Barta and Temple with polynomials for a Coulomb-plus-linear potential in a ball

(a) A particle in the unit ball, with ψ = 0 on the boundary, has H = −∇² + V with V = 2/r + 30r (ħ²/2m = 1). E₀ is its lowest energy with angular momentum ℓ = 1. Enclose E₀.
(b) As in (a), with V = 6/r + 30r.

Bounds are rounded outwards (lower ones down, upper ones up), the second level without V is rounded down, and energy variances are rounded up. Gaps and percentages come from the rounded numbers as printed.

(a) Writing ψ = rYf(r), with Y a spherical harmonic, makes f a radial function in 5 dimensions, with ∇²f = f″ + 4f′/r and weight r⁴.

If f > 0 inside, Barta's inequality gives E₀ ≥ inf U, where U = Hf/f.

For f = (1 − r)(1 − 2r/3) = 1 − 5r/3 + 2r²/3, Hf = 26/(3r) − 10 + 94r/3 − 50r² + 20r³, and
  r(3 − 2r)(U − 233/6) = 26 − 241r/2 + 503r²/3 − 60r³ = (r − 1/2)²(805/8 − 60r) + (169/24)(r − 9/26)² ≥ 0
so E₀ ≥ 233/6 > 38.83.

Without V the second level of this sector is j² > 59, with j the second zero of the Bessel function of order 3/2. As
  r(V − 46/3) = 2 − 46r/3 + 30r² = 30(r − 23/90)² + 11/270 ≥ 0
H's second level is E₁ ≥ 59 + 46/3 > 74 = ρ. If E₁ ≥ ρ, then (H − E₀)(H − ρ) ≥ 0, so a state of mean energy η < ρ and variance σ² gives Temple's bounds η − σ²/(ρ − η) ≤ E₀ ≤ η.

For f = 1 − r − r²/2 + r³/2, (H − 42)f = 6/r − 39 + 62r − 8r² − 36r³ + 15r⁴. Averaging over the normalized measure, ⟨rⁿ⟩ = 5/(n + 5). Then
  ‖f‖² = ⟨1 − 2r + 2r³ − 3r⁴/4 − r⁵/2 + r⁶/4⟩ = 1 − 5/3 + 5/4 − 5/12 − 1/4 + 5/44 = 1/33
  (f, (H − 42)f) = ⟨6/r − 45 + 98r − 95r²/2 − 157r³/2 + 86r⁴ − r⁵ − 51r⁶/2 + 15r⁷/2⟩ = 15/2 − 45 + 245/3 − 475/14 − 785/16 + 430/9 − 1/2 − 255/22 + 25/8 = −139/11088
  ‖(H − 42)f‖² = ⟨36/r² − 468/r + 2265 − 4932r + 4036r² + 1996r³ − 5570r⁴ + 2436r⁵ + 1056r⁶ − 1080r⁷ + 225r⁸⟩ = 60 − 585 + 2265 − 4110 + 20180/7 + 2495/2 − 27850/9 + 1218 + 480 − 450 + 1125/13 = 739/1638
so η = 42 + (−139/11088)/(1/33) = 13973/336 and σ² = (739/1638)/(1/33) − (139/336)² < 14.8. Thus E₀ ≥ 13973/336 − 14.8/(74 − 13973/336) > 41.12.

So 41.12 ≤ E₀ ≤ 41.59, a gap of 2.3% of the kinetic energy (20.5). Numerically (uncertified) E₀ ≈ 41.336. On the same scale the lower bounds 38.83 and 41.12 miss it by 12% and 1.1%, and the upper by 1.2%.

(b) For f = (1 − r)(1 − 2r/3) = 1 − 5r/3 + 2r²/3, Hf = 38/(3r) − 50/3 + 34r − 50r² + 20r³, and
  r(3 − 2r)(U − 232/5) = 38 − 756r/5 + 914r²/5 − 60r³ = (r − 3/5)²(355/4 − 60r) + (441/20)(r − 11/21)² ≥ 0
so E₀ ≥ 232/5 = 46.4.

As
  r(V − 134/5) = 6 − 134r/5 + 30r² = 30(r − 67/150)² + 11/750 ≥ 0
H's second level is E₁ ≥ 59 + 134/5 > 85 = ρ.

For f = 1 − r − r²/2 + r³/2, (H − 49)f = 10/r − 50 + 67r − 5r²/2 − 79r³/2 + 15r⁴. Averaging over the normalized measure, ⟨rⁿ⟩ = 5/(n + 5). Then
  ‖f‖² = ⟨1 − 2r + 2r³ − 3r⁴/4 − r⁵/2 + r⁶/4⟩ = 1 − 5/3 + 5/4 − 5/12 − 1/4 + 5/44 = 1/33
  (f, (H − 49)f) = ⟨10/r − 60 + 112r − 79r²/2 − 191r³/2 + 357r⁴/4 + 7r⁵/2 − 109r⁶/4 + 15r⁷/2⟩ = 25/2 − 60 + 280/3 − 395/14 − 955/16 + 595/12 + 7/4 − 545/44 + 25/8 = 13/3696
  ‖(H − 49)f‖² = ⟨100/r² − 1000/r + 3840 − 6750r + 3949r² + 3915r³ − 27147r⁴/4 + 4415r⁵/2 + 5941r⁶/4 − 1185r⁷ + 225r⁸⟩ = 500/3 − 1250 + 3840 − 5625 + 19745/7 + 19575/8 − 45245/12 + 4415/4 + 29705/44 − 1975/4 + 1125/13 = 3935/8008
so η = 49 + (13/3696)/(1/33) = 5501/112 and σ² = (3935/8008)/(1/33) − (13/112)² < 16.3. Thus E₀ ≥ 5501/112 − 16.3/(85 − 5501/112) > 48.66.

So 48.66 ≤ E₀ ≤ 49.12, a gap of 2.3% of the kinetic energy (20.2). Numerically (uncertified) E₀ ≈ 48.990. On the same scale the lower bounds 46.40 and 48.66 miss it by 13% and 1.6%, and the upper by 0.64%.